Frustrating spins 1 on a 7-site fragment of the triangular lattice

All 7 sites have spin s = 1. H = Σ J Sᵢ·Sⱼ over 9 bonds:
J = 1 on 1–3, 2–3, 3–4, 3–5, 4–7, 5–6, 5–7
J = x on 1–2, 4–5
As x rises from 0, bound the first point x* at which the ground state's total spin changes.

Bounds are rounded outwards (lower ones down, upper ones up), and the intercepts and slopes of the states' lines are rounded up. Percentages come from the printed bounds.

Write H = A + xB. For x ≤ 0, Lieb–Mattis applies to the sublattices {1,2,4,5} and {3,6,7}, of spins 4×1 = 4 and 3×1 = 3, so S = 1. Let E be the lowest energy with S = 1, and F that of the other 7 sectors. Certified diagonalization (<0.1 s) gives, at x = 0:
S | multiplets | energy ≥ | slope ⟨B⟩ ≤
0 | 36 | −8.240 | −0.063
1 | 91 | −9.165 | 1.931
2 | 105 | −8.692 | 1.901
3 | 84 | −7.658 | 1.899
4 | 49 | −5.717 | 1.911
The 3 sectors left out have energy ≥ −2.713.

Split B into solvable pieces:
  S₁·S₂ ≥ −1×(1 + 1) = −2
  S₄·S₅ ≥ −1×(1 + 1) = −2
So B ≥ −2 − 2 = −4. By Weyl, F ≥ −8.692 − 4x while E's state at x = 0 gives E ≤ −9.164 + 1.931x, so x* ≥ 0.472/5.931 ≥ 0.0795.

E and F are concave, so they lie above their chords and below their states' lines ⟨A⟩ + x⟨B⟩. The spin holds while one of E's lines is under F's chords, and has changed once one of F's lines is under E's chords. A coarse scan first finds the spin changed at x = 0.5, so start there.
x = 0.5: E ≥ −8.213 with line −9.145 + 1.866x, and F ≥ −8.282 (S = 0) with line −8.224 − 0.115x.
  −9.145 + 1.866x minus F's chord is −0.453 at 0 and 0.07 at 0.5, so x* ≥ 0.5×0.453/0.523 ≥ 0.433.
  −8.224 − 0.115x minus E's chord is 0.941 at 0 and −0.0685 at 0.5, so x* ≤ 0.5×0.941/1.0095 ≤ 0.467.
x = 0.45: E ≥ −8.307 with line −9.15 + 1.876x, and F ≥ −8.277 (S = 0) with line −8.227 − 0.107x.
  [0, 0.45] is safe: at worst, at 0.45, −8.305 < −8.277.
  −9.15 + 1.876x minus F's chord is −0.0288 at 0.45 and 0.07 at 0.5, so x* ≥ 0.45 + 0.05×0.0288/0.0988 ≥ 0.4645.
  −8.224 − 0.115x minus E's chord is 0.03125 at 0.45 and −0.0685 at 0.5, so x* ≤ 0.45 + 0.05×0.03125/0.09975 ≤ 0.4657.

So 0.4645 ≤ x* ≤ 0.4657. The width is 0.26% of the lower end, and Weyl's bound reached 17% of that end. To first order in x, S = 0 would cross at (−8.24 + 9.165)/(1.931 + 0.063) ≈ 0.464. Classical spins start to cant near 0.500. Further diagonalization finds a ground state with S = 0 at x = 0.467, 0.5 and 1; S = 1 at x = 1.5; S = 2 at x = 2, 3 and 5; S = 1 at x = 10.